Two coupled potential curves

(a) A particle on the line with two internal states has H = −d²/dx² + [[V₁, C], [C, V₂]] (ħ²/2m = 1), with V₁ = 4x² + 2x, V₂ = 9x² − x + 2 and C = 2x. Enclose its lowest energy E₀.
(b) As in (a), with V₂ = 9x² − 4x + 2.
(c) As in (a), with V₂ = 9x² − 6x + 2.

Bounds are rounded outwards (lower ones down, upper ones up). Gaps and percentages come from the rounded numbers as printed.

(a) Each channel obeys −d²/dx² ≥ W′ − W² with a W of its own. So with Uᵢ = Vᵢ + Wᵢ′ − Wᵢ², H ≥ E if U₁ > E and (U₁ − E)(U₂ − E) ≥ C² everywhere.

Take W₁ = W₂ = 7x/4 + 1/2, and E = 4/3. Then
  U₁ − E = 15x²/16 + x/4 + 1/6 = (15/16)(x + 2/15)² + 3/20
  U₂ − E = 95x²/16 − 11x/4 + 13/6
  (U₁ − E)(U₂ − E) − C² = 1425x⁴/256 − 35x³/32 − 5x²/3 + x/12 + 13/36 = (1425/256)(x² − 28x/285 − 1/5)² + (169/5104)(x − 319/156)² + 367001x²/775808
so E₀ ≥ 4/3 > 1.33.

Take W₁ = 11x/6 + 1/2 and W₂ = 3x/2 + 1/6, and E = 7/5. Then
  U₁ − E = 23x²/36 + x/6 + 11/60 = (23/36)(x + 3/23)² + 119/690
  U₂ − E = 27x²/4 − 3x/2 + 373/180
  (U₁ − E)(U₂ − E) − C² = 69x⁴/16 + x³/6 − 5471x²/3240 + 19x/270 + 4103/10800 = (69/16)(x² + 4x/207 − 1/5)² + (7/540)(x + 4)² + 407x²/18630
so E₀ ≥ 7/5 = 1.4.

Upper bound. Put exp(−a(x − bᵢ)²/2) in channel i, with overlap exp(−a(b₁ − b₂)²/4). For a = 2, b₁ = −1/4 and b₂ = 0, the channels' energies are 1 + 1 − 1/4 = 7/4 and 1 + 9/4 + 2 = 21/4, and their coupling is −e^(−1/32)/4. So E₀ ≤ 7/2 − √((7/4)² + e^(−1/16)/16) < 1.74.

So 1.40 ≤ E₀ ≤ 1.74, a gap of 17% of the height above the lower adiabatic curve's minimum (1.97). Numerically (uncertified) E₀ ≈ 1.627. On the same scale the lower bounds 1.33 and 1.40 miss it by 15% and 12%, and the upper by 5.7%.

(b) Take W₁ = W₂ = 5x/3 + 1/3, and E = 6/5. Then
  U₁ − E = 11x²/9 + 8x/9 + 16/45 = (5/9)(x + 4/5)² + 2x²/3
  U₂ − E = 56x²/9 − 46x/9 + 106/45
  (U₁ − E)(U₂ − E) − C² = 616x⁴/81 − 58x³/81 − 466x²/135 + 112x/405 + 1696/2025 = (x + 1/2)²[(616/81)(x − 337/616)² + 36739/83160] + (1/4)(x − 13/18)² + 56/2025
so E₀ ≥ 6/5 = 1.2.

Take W₁ = 7x/4 + 1/2 and W₂ = 7x/4 − 1/4, and E = 4/3. Then
  U₁ − E = 15x²/16 + x/4 + 1/6 = (15/16)(x + 2/15)² + 3/20
  U₂ − E = 95x²/16 − 25x/8 + 113/48
  (U₁ − E)(U₂ − E) − C² = 1425x⁴/256 − 185x³/128 − 1217x²/768 + 13x/192 + 113/288 = (x + 1/3)²[(1425/256)(x − 44/95)² + 1771/126464] + (175/6656)(x − 47/15)²
so E₀ ≥ 4/3 > 1.33.

For a = 2, b₁ = −1/4 and b₂ = 0, the channels' energies are 1 + 1 − 1/4 = 7/4 and 1 + 9/4 + 2 = 21/4, and their coupling is −e^(−1/32)/4. So E₀ ≤ 7/2 − √((7/4)² + e^(−1/16)/16) < 1.74.

So 1.33 ≤ E₀ ≤ 1.74, a gap of 21% of the height above the lower adiabatic curve's minimum (1.96). Numerically (uncertified) E₀ ≈ 1.640. On the same scale the lower bounds 1.20 and 1.33 miss it by 22% and 16%, and the upper by 5.1%.

(c) Take W₁ = W₂ = 3x/2 + 1/4, and E = 5/6. Then
  U₁ − E = 7x²/4 + 5x/4 + 29/48 = (7/4)(x + 5/14)² + 8/21
  U₂ − E = 27x²/4 − 27x/4 + 125/48
  (U₁ − E)(U₂ − E) − C² = 189x⁴/16 − 27x³/8 − 365x²/96 − 79x/96 + 3625/2304 = (189/16)(x² − x/7 − 1/4)² + (313/168)(x − 140/313)² + 83353/180288
so E₀ ≥ 5/6 > 0.83.

Take W₁ = 7x/4 + 1/2 and W₂ = 9x/4 − 3/4, and E = 5/4. Then
  U₁ − E = 15x²/16 + x/4 + 1/4 = (1/16)(x + 2)² + 7x²/8
  U₂ − E = 63x²/16 − 21x/8 + 39/16
  (U₁ − E)(U₂ − E) − C² = 945x⁴/256 − 189x³/128 − 355x²/256 − 3x/64 + 39/64 = (x − 2/3)²[(945/256)(x + 7/15)² + 21/80] + (1/2)(x − 5/32)² + 757/6144
so E₀ ≥ 5/4 = 1.25.

For a = 2, b₁ = −1/4 and b₂ = 1, the channels' energies are 1 + 1 − 1/4 = 7/4 and 1 + 9/4 + 5 = 33/4, and their coupling is 3e^(−25/32)/4. So E₀ ≤ 5 − √((13/4)² + 9e^(−25/16)/16) < 1.74.

So 1.25 ≤ E₀ ≤ 1.74, a gap of 25% of the height above the lower adiabatic curve's minimum (1.95). Numerically (uncertified) E₀ ≈ 1.638. On the same scale the lower bounds 0.83 and 1.25 miss it by 41% and 20%, and the upper by 5.2%.